A ring of 16 squares around 1/2 of a flux quantum

A B C D E F
G ○ ○ ○ ○ H
I ○ J K L M
N O P · · ·

A flux f = 1/2 threads the hole ○, and the lettered unit squares are field-free, with Neumann walls. Bound the lowest eigenvalue λ₁ of the continuum magnetic Laplacian.

Bounds, including those on the difference between two levels, are rounded outwards (lower ones down, upper ones up). Gaps and that difference come from the printed bounds.

For an upper bound, let ψ have constant modulus, and let its phase change only across the strips from the hole to the outside: B, C, D, E, G, H, I, K, L and O of length 1; JP of length 2; JKLM of length 4. They cross at right angles in J, K and L, and add like resistors, to Σ1/length = 43/4, so λ₁ ≤ π²/(16×43/4) ≤ 0.0574.

From below, split ψ into its means on the squares and a remainder, which costs at least π². That gives 1/λ₁ ≤ 1/a + 1/π², where a is the lowest level of the squares' graph Laplacian, with the phase π on NO. Less 0.0384, that matrix has these Gaussian pivots:

square | neighbours | diagonal | pivot
A | B G | 1.9616 | 1.962
B | A C | 1.9616 | 1.452
C | B D | 1.9616 | 1.273
D | C E | 1.9616 | 1.176
E | D F | 1.9616 | 1.111
F | E H | 1.9616 | 1.062
G | A I | 1.9616 | 1.020
H | F M | 1.9616 | 0.981
I | G N | 1.9616 | 0.942
J | K P | 1.9616 | 1.962
K | J L | 1.9616 | 1.452
L | K M | 1.9616 | 1.273
M | H L | 1.9616 | 0.115
N | I O | 1.9616 | 0.511
O | N P | 1.9616 | 0.0062
P | J O | 1.9616 | 0.00024

All 16 are positive, so a > 0.0384 and λ₁ ≥ 0.0382. On Crouzeix–Raviart triangles of diameter h:

h | edges | Liu's bound | linear Ritz | gap/Ritz | time
1 | 112 | 0.0412 | 0.0471 | 13% | 20 ms
1/2 | 416 | 0.0427 | 0.0451 | 5.3% | 40 ms
1/4 | 1600 | 0.04333 | 0.04426 | 2.1% | 70 ms
1/8 | 6272 | 0.04359 | 0.04396 | 0.84% | 0.3 s

Given Liu's bound on a higher level, Lehmann–Goerisch with quartic elements encloses two.

f | graph bound | given | λ₁ | λ₂ | strips' bound
1/10 | 0.00153 | λ₃ ≥ 0.217 | 0.001836 to 0.001837 | 0.1476 to 0.1478 | π²/4300 ≤ 0.00230
1/5 | 0.00615 | λ₃ ≥ 0.257 | 0.007342 to 0.007343 | 0.1170 to 0.1171 | π²/1075 ≤ 0.00919
3/10 | 0.0137 | λ₃ ≥ 0.3 | 0.01650 to 0.01651 | 0.08976 to 0.08978 | 9π²/4300 ≤ 0.0207
2/5 | 0.0245 | λ₃ ≥ 0.345 | 0.02928 to 0.02929 | 0.06612 to 0.06613 | 4π²/1075 ≤ 0.0368
9/20 | 0.0310 | λ₃ ≥ 0.365 | 0.03695 to 0.03696 | 0.05574 to 0.05575 | 81π²/17200 ≤ 0.0465
1/2 | 0.0382 | λ₃ ≥ 0.376 | 0.043771 to 0.043772 | 0.048019 to 0.048022 | π²/172 ≤ 0.0574

At f = 1/2 they avoid crossing by 0.00424 to 0.00426, and the lower quartic state has these probabilities, in percent and uncertified:

 2.4  1.0  0.1  0.4  1.9  3.8
 4.3    ○    ○    ○    ○  5.8
 7.1    ○ 12.1 11.4  9.7  8.0
 9.3 10.8 11.9    ·    ·    ·